Two-dimensional He⁺ in a strip of width 3, odd in x: from a local energy fitted at a few configurations to a proof

An electron moves in the xz plane at distance r from a nucleus of charge 2 fixed at the origin. A hard wall confines it to −1.5 ≤ z ≤ 1.5. E is the lowest level that is odd in x. In atomic units
  H = −∇²/2 + V, with V = −2/r.
A large variational calculation gives E ≈ −0.68285 (computed). The task is to prove a lower bound without a basis set.

The configurations are |z| ≤ r with −1.5 ≤ z ≤ 1.5. The lowest state is unique and has no nodes beyond those that its symmetry forces, so it is χ times a function of r and z that is even in z, where χ = x. As ∇²χ = 0, ∇²(χf) = χΔf, where Δf = ∇²f + 2∇χ·∇f/χ. Then
  |∇r|² = 1, |∇z|² = 1, ∇r·∇z = z/r, Δr = 3/r, Δz = 0.

The local energy of φ = χ exp(−S) is
  W = Hφ/φ = V + ΔS/2 − |∇S|²/2.
For any state ψ of this form, integration by parts gives ⟨ψ|H − W|ψ⟩ = ∫|∇ψ − ψ∇φ/φ|²/2 ≥ 0, so E ≥ inf W (Barta's inequality). Here S must be finite inside the region. It may have cusps, but no kink across a line, which would add a delta function to W. It is easy to choose the coefficients that maximize the lowest W on a sample of configurations, but that proves nothing, since the optimum tends to push W down wherever it is not sampled. So minimize W numerically to find a counterexample, a simple configuration where W is lower, add it to the sample, and optimize again. The coefficients are rounded one at a time, optimizing the rest again. Rounding can lower W a little. The final bound is a round number just below inf W, and its gap to E comes from the printed numbers. Where W can diverge, the constraint is that its leading coefficient is not negative. Limits are for ε → 0⁺.

Take S = αr + β ln(2.25 − z²) + γz²/(5 + r²) + δz⁴/(3 + r)² + ηr²/(3 + r), for which
  ∂S/∂r = α + 2ηr/(3 + r) − ηr²/(3 + r)² − 2δz⁴/(3 + r)³ − 2γrz²/(5 + r²)²,
  ∂S/∂z = 4δz³/(3 + r)² + 2γz/(5 + r²) − 2βz/(2.25 − z²),
  ΔS = 3α/r + 8η/(3 + r) − 7ηr/(3 + r)² + 12δz²/(3 + r)² + 2ηr²/(3 + r)³ − 22δz⁴/(r(3 + r)³) + 6δz⁴/(3 + r)⁴ + 2γ/(5 + r²) − 16γz²/(5 + r²)² + 8γr²z²/(5 + r²)³ − 2β/(2.25 − z²) − 4βz²/(2.25 − z²)².
The last three terms of S were picked by scanning about 35 simple ones, with constants sized from the variational wave function. That scan already optimized S over all configurations, and proved E ≥ −0.707 with
  S = 1.334r − 0.98 ln(2.25 − z²) − 1.65z²/(5 + r²) − 0.9z⁴/(3 + r)² + 0.128r²/(3 + r).
Here the coefficients are found again from a sample, and the known optimum's gap to E sets how finely to round, and when to stop.

Begin with a sample of typical configurations, drawn at random from the variational wave function and moved to the nearest points of a coarse grid:
  r = 0.4, z = 0.2 (at 60° to +z): W ≈ −5 + 3.75α − 0.469β + 0.182γ + 0.0197δ + 1.06η − (0.707α − 0.064β + 0.0266γ + 0.000921δ + 0.157η)² − (0.111β − 0.0475γ − 0.0017δ)²
  r = 1.2, z = 1 (at 34° to +z): W ≈ −1.6667 + 1.25α − 2.08β − 0.016049γ + 0.22605δ + 0.73372η − (0.70711α − 0.94281β + 0.14208γ + 0.11453δ + 0.34634η)² − (0.62539β − 0.12139γ − 0.088632δ)²
  r = 1, z = 0.5 (at 60° to +z): W ≈ −2 + 1.5α − 0.625β + 0.1157γ + 0.08374δ + 0.7969η − (0.7071α − 0.1768β + 0.0491γ + 0.009667δ + 0.3094η)² − (0.3062β − 0.1021γ − 0.01914δ)²
  r = 0.5, z = 0 (at 90° to +z): W ≈ −4 + 3α − 0.4444β + 0.1905γ + 1.006η − (0.7071α + 0.1876η)²
  r = 0.7, z = 0.2 (at 73° to +z): W ≈ −2.8571 + 2.1429α − 0.46887β + 0.17201γ + 0.01706δ + 0.91179η − (0.70711α − 0.036567β + 0.013406γ + 0.00042757δ + 0.24224η)² − (0.12265β − 0.049372γ − 0.0015839δ)²
  r = 0.7, z = 0.5 (at 44° to +z): W ≈ −2.86 + 2.14α − 0.625β + 0.119γ + 0.0912δ + 0.912η − (0.707α − 0.253β + 0.0838γ + 0.0167δ + 0.242η)² − (0.247β − 0.0901γ − 0.0181δ)²

Round 1. The best coefficients for the sample are about η = 6.6, δ = 4.2, γ = −8.1, β = −1.118 and α = −0.163, and the lowest W in it is then −0.158. That is above the computed E, so W must be lower somewhere else.
A counterexample is r = ε, z = ε (at the origin, along +z), where
  εW → 3α/2 − 2.
With these coefficients that is −2.2, so W → −∞. Add it to the sample.

Round 2. The best coefficients for the sample are about η = 1.6, δ = −4.8, γ = −9.28, β = −3.24 and α = 1.3334, and the lowest W in it is then −0.454. That is above the computed E, so W must be lower somewhere else.
A counterexample is r = 1.5, z = 1.5 − ε (at the wall, along +z), where
  ε²W → −β²/2 − β/2.
With these coefficients that is −3.6, so W → −∞. Add it to the sample.

Round 3. The best coefficients for the sample are about η = 1.9, δ = 2.12, γ = −4.74, β = −0.997 and α = 1.3335, and the lowest W in it is then −0.487. That is above the computed E, so W must be lower somewhere else.
A counterexample is r = 1.4984, z = 1.4984 (along +z), where
  W ≈ −1.334757 + 1.001068α − 195312.6β − 0.1511321γ + 0.2961117δ + 0.6547031η − (0.7071068α − 441.7059β + 0.2018421γ + 0.3919157δ + 0.3926135η)².
With these coefficients that is −585. Add it to the sample.

Round 4. The best coefficients for the sample are about η = 1.9, δ = 2.13, γ = −4.73, β = −0.993 and α = 1.3334, and the lowest W in it is then −0.487. That is above the computed E, so W must be lower somewhere else.
A counterexample is r = 1.4963, z = 1.4963 (along +z), where
  W ≈ −1.33663 + 1.00247α − 36523.1β − 0.150806γ + 0.295869δ + 0.655205η − (0.707107α − 190.874β + 0.20191γ + 0.390708δ + 0.39232η)².
With these coefficients that is −250. Add it to the sample.

Round 5. The best coefficients for the sample are about η = 1.9, δ = 2.15, γ = −4.71, β = −0.984 and α = 1.3334, and the lowest W in it is then −0.487. That is above the computed E, so W must be lower somewhere else.
A counterexample is r = 1.49, z = 1.49 (along +z), where
  W ≈ −1.3423 + 1.0067α − 5000.1β − 0.14982γ + 0.29513δ + 0.65672η − (0.70711α − 70.474β + 0.20211γ + 0.38709δ + 0.39144η)².
With these coefficients that is −106. Add it to the sample.

Round 6. The best coefficients for the sample are about η = 1.9, δ = 2.21, γ = −4.66, β = −0.96 and α = 1.3335, and the lowest W in it is then −0.488. That is above the computed E, so W must be lower somewhere else.
A counterexample is r = 1.48, z = 1.48 (along +z), where
  W ≈ −1.35135 + 1.01351α − 1250.06β − 0.14823γ + 0.293955δ + 0.659126η − (0.707107α − 35.1181β + 0.202414γ + 0.381389δ + 0.390025η)².
With these coefficients that is −43.2. Add it to the sample.

Round 7. The best coefficients for the sample are about η = 1.9, δ = 2.32, γ = −4.57, β = −0.919 and α = 1.3335, and the lowest W in it is then −0.490. That is above the computed E, so W must be lower somewhere else.
A counterexample is r = 1.46, z = 1.46 (along +z), where
  W ≈ −1.37 + 1.027α − 312.6β − 0.145γ + 0.2915δ + 0.664η − (0.7071α − 17.44β + 0.203γ + 0.3701δ + 0.3872η)².
With these coefficients that is −21.2. Add it to the sample.

Round 8. The best coefficients for the sample are about η = 1.9, δ = 2.54, γ = −4.37, β = −0.828 and α = 1.3334, and the lowest W in it is then −0.493. That is above the computed E, so W must be lower somewhere else.
A counterexample is r = 1.4, z = 1.4 (along +z), where
  W ≈ −1.4286 + 1.0714α − 50.059β − 0.13443γ + 0.28385δ + 0.679η − (0.70711α − 6.8272β + 0.20436γ + 0.33711δ + 0.37839η)².
With these coefficients that is −8.92. Add it to the sample.

Round 9. The best coefficients for the sample are about η = 1.7, δ = 2.95, γ = −3.27, β = −0.48 and α = 1.3334, and the lowest W in it is then −0.514. That is above the computed E, so W must be lower somewhere else.
A counterexample is r = 1/ε, z = 0 (far away, at 90° to +z), where
  W → −α²/2 − αη − η²/2 − 4β/9.
With these coefficients that is −4.39. Add it to the sample.

Round 10. The best coefficients for the sample are about η = 0.15, δ = −0.6, γ = −1.61, β = −0.949 and α = 1.339, and the lowest W in it is then −0.687.
A counterexample is r = 1.3, z = 1.3 (along +z), where
  W ≈ −1.5385 + 1.1538α − 12.564β − 0.11445γ + 0.26951δ + 0.70541η − (0.70711α − 3.283β + 0.20539γ + 0.28527δ + 0.36292η)².
With these coefficients that is −1.010. Add it to the sample.

Round 11. The best coefficients for the sample are about η = 0.17, δ = −0.89, γ = −1.75, β = −0.985 and α = 1.3334, and the lowest W in it is then −0.693.
A counterexample is r = 2, z = 0.6 (at 73° to +z), where
  W ≈ −1 + 0.75α − 0.731β + 0.0835γ + 0.0813δ + 0.552η − (0.707α − 0.135β + 0.0157γ + 0.00587δ + 0.453η)² − (0.428β − 0.0899γ − 0.0233δ)².
With these coefficients that is −0.718. Add it to the sample.

Round 12. The best coefficients for the sample are about η = 0.127, δ = −0.54, γ = −1.45, β = −0.892 and α = 1.334, and the lowest W in it is then −0.699.
A counterexample is r = 1.2, z = 1.2 (along +z), where
  W ≈ −1.667 + 1.25α − 5.624β − 0.09143γ + 0.2532δ + 0.7337η − (0.7071α − 2.095β + 0.2046γ + 0.2375δ + 0.3463η)².
With these coefficients that is −0.804. Add it to the sample.

Round 13. The best coefficients for the sample are about η = 0.129, δ = −0.81, γ = −1.62, β = −0.961 and α = 1.3336, and the lowest W in it is then −0.700.
A counterexample is r = 1, z = 0 (at 90° to +z), where
  W = −α²/2 − 7αη/16 − 49η²/512 + 3α/2 − 4β/9 + γ/6 + 51η/64 − 2.
With these coefficients that is −0.706. Add it to the sample.

Round 14. The best coefficients for the sample are about η = 0.13, δ = −0.84, γ = −1.6, β = −0.963 and α = 1.3335, and the lowest W in it is then −0.701.
A counterexample is r = 1.5, z = 0.5 (at 71° to +z), where
  W ≈ −1.333 + α − 0.625β + 0.1058γ + 0.0695δ + 0.6543η − (0.7071α − 0.1179β + 0.02242γ + 0.00485δ + 0.3928η)² − (0.3333β − 0.09195γ − 0.01646δ)².
With these coefficients that is −0.706. Add it to the sample.

Round 15. The best coefficients for the sample are about η = 0.116, δ = −0.84, γ = −1.6, β = −0.966 and α = 1.334, and the lowest W in it is then −0.703.
A counterexample is r = 0.4, z = 0.4 (along +z), where
  W ≈ −5 + 3.75α − 0.552β + 0.146γ + 0.0657δ + 1.06η − (0.707α − 0.271β + 0.106γ + 0.0147δ + 0.157η)².
With these coefficients that is −0.714. Add it to the sample.

Round 16. The best coefficients for the sample are about η = 0.12, δ = −0.84, γ = −1.62, β = −0.967 and α = 1.336, and the lowest W in it is then −0.705.
No configuration is much lower now. With S = 1.336r − 0.967 ln(2.25 − z²) − 1.62z²/(5 + r²) − 0.84z⁴/(3 + r)² + 0.12r²/(3 + r), the inequality W ≥ −0.707, with its denominators cleared, was verified rigorously for all configurations by Bernstein subdivision. That proves E ≥ −0.707, which leaves a gap of 0.024 to the computed E. This bound is the same as the one that the scan had already proved. Without rounding, the lowest W in the sample could reach −0.705 (computed). So no coefficients can give more than about that, and the rest of the gap needs more terms.